The one-dimensional soft-Coulomb model of H₄

Four electrons on a continuous line repel by w(r) = 1/√(r² + 1), in atomic units. Fixed nuclei of charges 1, 1, 1 and 1 at x = −5, −1, 3 and 5 attract each with v(x) = −1/√((x + 5)² + 1) − 1/√((x + 1)² + 1) − 1/√((x − 3)² + 1) − 1/√((x − 5)² + 1). E is the lowest singlet. Nuclear repulsion is not included.

Bounds, including those on v and orbital energies, are rounded outwards (lower ones down, upper ones up). Gaps come from the printed numbers.

Cutting the line at ±14 with Neumann conditions can only lower E, and v ≥ −0.321 outside. With one, two, three or four electrons out there, their repulsion dropped and the rest bounded as below, the energy is at least −3.561 − 0.321 = −3.882, −2.747 − 2 × 0.321 = −3.389, −1.589 − 3 × 0.321 = −2.552 or −4 × 0.321 = −1.284. So a lower bound for |x| < 14 holds on the whole line, up to −3.882.

At the nuclei, v(−5) = −1 − 1/√17 − 1/√65 − 1/√101 = −1.466, v(−1) = −1/√17 − 1 − 1/√17 − 1/√37 = −1.649, v(3) = −1/√65 − 1/√17 − 1 − 1/√5 = −1.814 and v(5) = −1/√101 − 1/√37 − 1/√5 − 1 = −1.711. Inside the cuts, orbitals 1 to 6 have energies of at least −1.589, −1.369, −1.193, −1.112, −0.849, −0.668. Dropping w gives E ≥ −2 × 1.589 − 2 × 1.369 = −5.916.

A preliminary trial state gives E ≤ −4.1. Bazley's inequality w ≥ P[P(w + c)⁻¹P]⁻¹P − c holds for any projection P and shift c > 0. If P keeps the orbital products with energy under the cutoff −4.1 + 6c, all others stay at or above −4.1, and a finite matrix gives the bound. Projected singly, the pairs in the orbitals (1,1,2,2), even or odd under exchange, would trade means for harmonic means:
pair | number | ⟨w⟩ | 1/⟨1/(w + 0.05)⟩ − 0.05
(1,1) even | 1 | 0.659 | 0.562
(1,2) odd | 3 | 0.284 − 0.038 ≈ 0.246 | 0.216
(1,2) even | 1 | 0.284 + 0.038 ≈ 0.322 | 0.244
(2,2) even | 1 | 0.565 | 0.414
First order is about −5.916 + 0.659 + 3 × 0.246 + 0.322 + 0.565 ≈ −3.632. The cutoff −3.8 keeps 325 singlets and gives −4.116. The best trial state's main configurations in the first eight orbitals have these uncertified weights.
orbitals | energy | in that matrix's lowest state | in the best trial state
(1,1,2,3) | −2 × 1.589 − 1.369 − 1.193 = −5.740 | 0.3538 | 0.3506
(1,1,2,4) | −2 × 1.589 − 1.369 − 1.112 = −5.659 | 0.2613 | 0.2584
(1,1,2,2) | −2 × 1.589 − 2 × 1.369 = −5.916 | 0.1858 | 0.1834
(1,1,2,5) | −2 × 1.589 − 1.369 − 0.849 = −5.396 | 0.0276 | 0.0270
(1,2,3,4) | −1.589 − 1.369 − 1.193 − 1.112 = −5.263 | 0.0218 | 0.0216
(1,1,2,6) | −2 × 1.589 − 1.369 − 0.668 = −5.215 | 0.0171 | 0.0169
(1,2,2,3) | −1.589 − 2 × 1.369 − 1.193 = −5.520 | 0.0175 | 0.0167
all others | – | 0.1151 | 0.1254

Rayleigh–Ritz with walls at ±14 gives upper bounds, and gaps are relative to w's effect, 1.81.
c | cutoff | Neumann states | lower | upper | gap | time
0.05 | −3.8 | 325 | −4.1154 | −4.1083 | 0.39% | 0.12 s
0.2 | −2.9 | 1167 | −4.1120 | −4.1097 | 0.13% | 0.84 s
So −4.1120 ≤ E ≤ −4.1097. Removing electrons in turn (the least spin is lowest, by Lieb–Mattis) leaves H₄⁺ in [−3.55921, −3.55868], costing 0.55049 to 0.55332, then H₄²⁺ in [−2.74649, −2.74648], costing 0.81219 to 0.81273, then H₄³⁺ in [−1.58868, −1.58867], costing 1.15780 to 1.15782.

Moving the four nuclei gives:
spacings | nuclear repulsion | that plus E
3, 3, 1 | 1.8879 | [−2.7938, −2.7881]
3.5, 3.5, 1.5 | 1.5585 | [−2.8143, −2.8099]
4, 4, 2 | 1.32022 | [−2.7918, −2.7894]
4.5, 4.5, 2.5 | 1.1437 | [−2.7577, −2.7548]
5.5, 5.5, 3.5 | 0.9023 | [−2.7026, −2.7012]
So along this path the total has a local minimum between (3, 3, 1) and (4, 4, 2).